A Landau-level droplet of nine spin-polarized fermions at L = 82 with second-level Coulomb repulsion: bounds from smaller clusters

Nine spin-polarized fermions in the plane are restricted to one Landau level, with orbitals of angular momentum 0, 1, 2, … and total angular momentum L = 82, which leaves 28,629 states. A pair of relative angular momentum m (odd) has the energy V_m = [(2m − 1)!!/(2m)!!] (8m − 3)(8m − 11)/[16(2m − 1)(2m − 3)], which is 1/r in the n = 1 level, scaled. Bound the least interaction energy E.

Bounds are rounded outwards (lower ones down, upper ones up), the certificate's constant down, and the first term of each S(x) up. Gaps come from the printed numbers.

The energy is Σ V_m n_m, where n_m ≥ 0 is the mean number of pairs with that m, so conditions on the n_m bound it from below. The m of the 36 pairs sum to 9/2 times the part of L that isn't in the centre of mass, so Σ m n_m ≤ 9·82/2 = 369, a mean m ≤ 41/4. The optimum, on the convex hull of V_m, is n₉ = 13.5 and n₁₁ = 22.5, with V₉ ≈ 0.1913 and V₁₁ ≈ 0.1724, so E ≥ 13.5·0.1913 + 22.5·0.1724 → 6.46.

The guiding-centre structure factor at wave number √x is a mean square. Averaged over directions, that says S(x) = 4.5 exp(x/2) + Σ n_m L_m(x) ≥ 0, with Laguerre's L_m. With the first term rounded up, that optimum has S(0.3) ≈ 5.23 + 13.5·(−0.418) + 22.5·(−0.465) ≈ −10.9. Imposing it at 19 points up to x = 5 gives 7.88, at n₁ ≈ 2.00, n₅ ≈ 17.78, n₇ ≈ 0.683, n₁₃ ≈ 4.85, n₁₉ ≈ 7.07 and n₂₁ ≈ 3.61 (rounded afterwards). The rounded certificate is V_m ≥ 0.3521 − 0.00973 m + 0.136 L_m(0.3) + 0.0516 L_m(0.4) + 0.0282 L_m(1) + 0.0000662 L_m(5) for m = 1, 3, …, 81, so E ≥ 36·0.3521 − 0.00973·369 − 0.136·5.23 − 0.0516·5.5 − 0.0282·7.42 − 0.0000662·54.83 ≥ 7.87. The unrounded certificate, which isn't printed, proves the stronger 7.88.

Clusters give another bound. Let e_k(M) be the least energy of k particles with angular momentum M. Any k of the nine have the same energy per pair as the whole, and a mean internal M ≤ 82(k − 1)/8, so the lower convex hull of e_k over all M ≤ 82 bounds that energy. Only M near the mean are listed, but the hull also takes in the others, bounded by diagonalization or by the hull for k − 1.
k = 3, mean M ≤ 41/2: for M = 16 to 25, e₃ ≥ 0.6518, 0.6419, 0.5885, 0.5885, 0.5809, 0.5409, 0.5409, 0.5348, 0.5034, 0.5034. The hull rests on M = 18 and 21, so E ≥ (36/3)·[(1/6)·0.5885 + (5/6)·0.5409] ≥ 6.58.
k = 4, mean M ≤ 123/4: for M = 26 to 35, e₄ ≥ 1.2803, 1.2803, 1.2626, 1.2495, 1.1779, 1.1779, 1.1636, 1.1516, 1.0976, 1.0976. The hull rests on M = 30 and 34, so E ≥ (36/6)·[(13/16)·1.1779 + (3/16)·1.0976] ≥ 6.97.

From above, the best single configuration, in the orbitals 0, 5, 8, 9, 10, 11, 12, 13, 14, has n₁, n₃, …, n₁₅ ≈ 4.30, 4.52, 5.14, 3.92, 2.39, 2.07, 2.47, 2.25 and, from all its unrounded n_m, E ≤ 8.50. Diagonalization gives 2.96, 4.96, 5.30, 4.20, 3.12, 2.68, 2.46, 2.18 and E ≤ 8.25.
bound | largest matrix | E ≥ | gap/8.25 | time
pairs | 1 | 6.46 | 22% | –
pairs and S(x) | 1 | 7.88 | 4.5% | 0.1 s
k = 3 | 52 | 6.58 | 20% | 10 ms
k = 4 | 551 | 6.97 | 16% | 0.2 s

For L = 79 to 84, the best of these methods, rerun at each L, put E in [8.04, 8.40], [7.98, 8.34], [7.92, 8.28], [7.88, 8.25], [7.83, 8.20], [7.79, 8.13].